A strict-correlation bound on the ground state of three electrons hopping on 5 sites of a kagome lattice

A finite lattice model has three spin-½ electrons, at most two per site. Along two unit vectors at 60°, the sites are A (1,0), B (1,1), C (0,2), D (1,2), E (2,2):

  A
   B
  C D E

The screened pair energy 200 exp(−r/5)/r is rounded to w = 164, 82, 67, 45 at squared distances r² = 1, 3, 4, 7. A pair on one site has w = 330. A trap 49r² around B gives the rounded site energies v = A 49, B 0, C 49, D 49, E 147. With n_i counting the particles on site i, the Hamiltonian is Ĥ = T + Σ v_i n_i + W, where W is the total repulsion and T hops with amplitude −t = −8 along the bonds AB, BC, BD, CD, DE. E₀ is its lowest eigenvalue.

Bounds are rounded outwards (lower ones down, upper ones up). Gaps come from the printed numbers.

The pair energies are
    A   B   C   D   E
A 330 164  82  67  45
B     330 164 164  82
C         330 164  67
D             330 164
E                 330

Upper bounds. Without hopping, the best configuration (list of occupied sites) is ACE, with repulsion 82 + 45 + 67 = 194 and site energy 245, so E₀ ≤ 439. A trial vector from diagonalizing 50 states of least |S_z| gives E₀ ≤ 432.84, with ⟨n⟩ = A 0.99, B 0.05, C 0.96, D 0.13, E 0.88 (rounding makes them total 3.01). Gaps are relative to the 6.16 that hopping gains.

Lower bounds. For any potential u, Ĥ = (T + Σ (v_i + u_i) n_i) + (W − Σ u_i n_i). The first part describes free fermions, and is at least the sum of its lowest filled levels, which are rounded down here. The second is classical, and is at least its minimum over the 30 configurations.
1. Take u = 0. The filled levels sum to −2·4.07 + 43.06 = 34.92. The classical minimum is 194, at ACE. So E₀ ≥ 228.92 (gap 3310%).
2. Take u = −v, which leaves bare hopping. The filled levels sum to −2·18.43 − 4.95 = −41.81. The classical minimum is 194 + 245 = 439, at ACE. So E₀ ≥ 397.19 (gap 579%).
3. Take the mean field of the trial occupations, Σ_{j≠i} w_ij ⟨n_j⟩ + 165⟨n_i⟩, rounded and shifted: u = (20, 143, 49, 119, 0). The filled levels sum to 2·68.10 + 95.48 = 231.68. The classical minimum is 395 − 282 = 113, at ABD. So E₀ ≥ 344.68 (gap 1431%).
4. Maximize over u, which is Kohn–Sham theory with the strictly correlated functional, and round: u = (97, 181, 99, 119, 0). The filled levels sum to 2·139.90 + 144.68 = 424.48. The classical minimum is 395 − 397 = −2, at ABD (tied with ACD and ACE). So E₀ ≥ 422.48 (gap 168%).

Before u is rounded, mixtures of the free ground states and of the classical minima share one density, A 1.00, B 0.17, C 0.83, D 0.33, E 0.67 (uncertified). The determinant of the filled levels is itself a trial state, with energy at most 540.9, which is worse than not hopping at all. The gap of 10.36 has two sources: the trial vector lies 8.54 above step 4's sum of levels and 1.82 above its classical minimum. Eight of the vector's likeliest configurations are
configuration | repulsion W | Σu | W − Σu above its minimum | probability
ACE | 82 + 45 + 67 = 194 | 196 | 0 | 0.829
ACD | 82 + 67 + 164 = 313 | 315 | 0 | 0.112
ABE | 164 + 45 + 82 = 291 | 278 | 15 | 0.027
ADE | 67 + 45 + 164 = 276 | 216 | 62 | 0.011
BCE | 164 + 82 + 67 = 313 | 280 | 35 | 0.010
ABD | 164 + 67 + 164 = 395 | 397 | 0 | 0.0065
ABC | 164 + 82 + 164 = 410 | 377 | 35 | 0.0023
ADD | 67 + 67 + 330 = 464 | 335 | 131 | 0.0011

Changing the hopping, with u optimized anew and each gap relative to that hopping's gain:
t | E₀ ≥, with u = 0 | E₀ ≥, best u | E₀ ≤ | gap
3 | 239.1 | 436.47 | 438.14 | 194%
8 | 228.9 | 422.48 | 432.84 | 168%
10 | 223.5 | 414.86 | 429.40 | 151%
30 | 145.5 | 322.77 | 365.77 | 59%
100 | −196.4 | −29.12 | 39.65 | 17%
300 | −1226.8 | −1061.10 | −982.93 | 5.5%